Is Seidl's plan optimal for two electrons with a softened Coulomb repulsion?

On a continuous line, the unit cells from x = 0 to 11 have constant densities ρ = A 0.1, B 0.1, C 0.2, D 0.25, E 0.25, F 0.25, G 0.25, H 0.2, J 0.2, K 0.1, L 0.1. Pairs at distance d repel with w = 1/√(d² + 30.25). V is the least mean repulsion of any plan, a joint distribution of the 2 positions with density ρ.

Bounds on V are rounded outwards (lower ones down, upper ones up), and percentages come from the printed numbers. Numbers after “at least” are rounded down, and those after “within” up, as is the constant κ.

With ∫xρ = 10.9 and ∫x²ρ ≈ 73.67, the mean d² of a pair is at most 2(73.67 − 118.81/2) ≈ 28.5, which would need a fixed centre of mass. As w is falling and convex in d², V ≥ 0.130.

The running totals of ρ are 0.1, 0.2, 0.4, 0.65, 0.9, 1.15, 1.4, 1.6, 1.8, 1.9, 2. Seidl's plan puts particles where they reach t and t + 1, for t uniform in (0, 1), moving linearly through
t | positions | repulsion, at the unrounded positions
0 | 0, 5.4 | 0.130
0.1 | 1, 5.8 | 0.137
0.15 | 1.5, 6 | 0.141
0.2 | 2, 6.2 | 0.145
0.4 | 3, 7 | 0.147
0.6 | 3.8, 8 | 0.145
0.65 | 4, 8.25 | 0.144
0.8 | 4.6, 9 | 0.142
0.9 | 5, 10 | 0.135
1 | 5.4, 11 | 0.127
Integrating over t gives V ≤ 0.14128019. The plan would be optimal if w were convex in d, but w is concave below d ≈ 3.89. The tangent at d = 7 stays under w down to 0, and using it on that stretch makes w convex and gives V ≥ 0.13753306. The two differ because neighbours come within 4.00.

A plan on cell centres becomes a continuous one, with the same distances, when all particles slide together across their cells. This one gives V ≤ 0.14038:
probability | cells | d | repulsion, rounded
0.1 | AG | 6 | 0.12286
0.1 | BG | 5 | 0.13453
0.2 | CH | 5 | 0.13453
0.2 | DJ | 5 | 0.13453
0.05 | DK | 6 | 0.12286
0.05 | EF | 1 | 0.17889
0.05 | EG | 2 | 0.17087
0.05 | EK | 5 | 0.13453
0.1 | EL | 6 | 0.12286
0.1 | FF | 0 | 0.18182

For a lower bound, take any plan and round each coordinate up or down at random, independently and without bias, to a mesh of spacing h. That adds a variance of h²/6 on average, so if w″ ≤ κ the repulsion rises by at most κh²/6 for each pair. Here w″ peaks at d² = 45.375, and κ = 0.00122 suffices. Whatever the plan, each cell's weight goes equally to its ends, giving node occupations m. So for any potential u on the nodes, the rounded plan costs at least the mesh bound, Σmu + min(repulsion − Σu), minimized over all their configurations. For h = 1, with an optimal u rounded:
x = 0, 1, 2, 3, 4, 5, 6, 7, 8, 9, 10, 11: m = 0.05, 0.1, 0.15, 0.225, 0.25, 0.25, 0.25, 0.225, 0.2, 0.15, 0.1, 0.05; u = 0.00414, 0.01581, 0.02749, 0.03916, 0.05084, 0.06016, 0.05723, 0.04555, 0.03388, 0.0222, 0.01053, 0
Rounded down, Σmu is 0.078187 and the minimum is 0.061489, with particles at 0 and 6.

Finer meshes, with upper bounds from sliding plans across cells of side h (the best of which stands for V in gap/V), give
h | nodes | mesh bound | κh²/6, rounded up | V ≥ | V ≤ | gap/V | time
1 | 12 | 0.13967 | 0.00021 | 0.13946 | 0.14038 | 0.66% | 0.02 s
1/2 | 23 | 0.139906 | 0.000051 | 0.139855 | 0.140096 | 0.17% | 0.01 s
1/4 | 45 | 0.139950 | 0.000013 | 0.139937 | 0.139997 | 0.043% | 0.02 s
1/8 | 89 | 0.1399650 | 0.0000032 | 0.1399618 | 0.1399771 | 0.011% | 0.04 s
1/16 | 177 | 0.1399678 | 0.0000008 | 0.1399670 | 0.1399710 | 0.0029% | 0.07 s
1/32 | 353 | 0.13996884 | 0.00000020 | 0.13996864 | 0.13996954 | 0.00064% | 0.2 s

In the finest mesh plan, particles can coincide, and the centre of mass has variance 1.3, against 2.1 in Seidl's. A particle's mean distance to its nearest neighbour, by its cell, is (uncertified)
cell | A | B | C | D | E | F | G | H | J | K | L
Seidl's plan | 5.10 | 4.50 | 4.10 | 4.12 | 4.47 | 5.09 | 4.15 | 4.10 | 4.30 | 4.70 | 5.30
mesh plan | 5.91 | 5.31 | 5.02 | 5.17 | 4.01 | 0.52 | 4.73 | 5.02 | 5.11 | 5.51 | 6.11

The best of these bounds are 0.13996864 ≤ V ≤ 0.13996954, so Seidl's plan is too high by at least 0.93%. Changing the range in w = 1/√(d² + s), and taking the better of the mesh h = 1/16 and the bounds from Seidl's plan:
s | V ≥ | V ≤ | Seidl's plan | which is
2.25 | 0.2139 | 0.2140 | 0.2140 | optimal, as the tangent at d = 1.91 leaves w unchanged at all its distances
12.25 | 0.176817 | 0.176824 | 0.176824 | within 0.0040%, but not proved optimal
81 | 0.09790 | 0.09792 | 0.09953 | too high by at least 1.6%
272.25 | 0.05787 | 0.05788 | 0.05850 | too high by at least 1.0%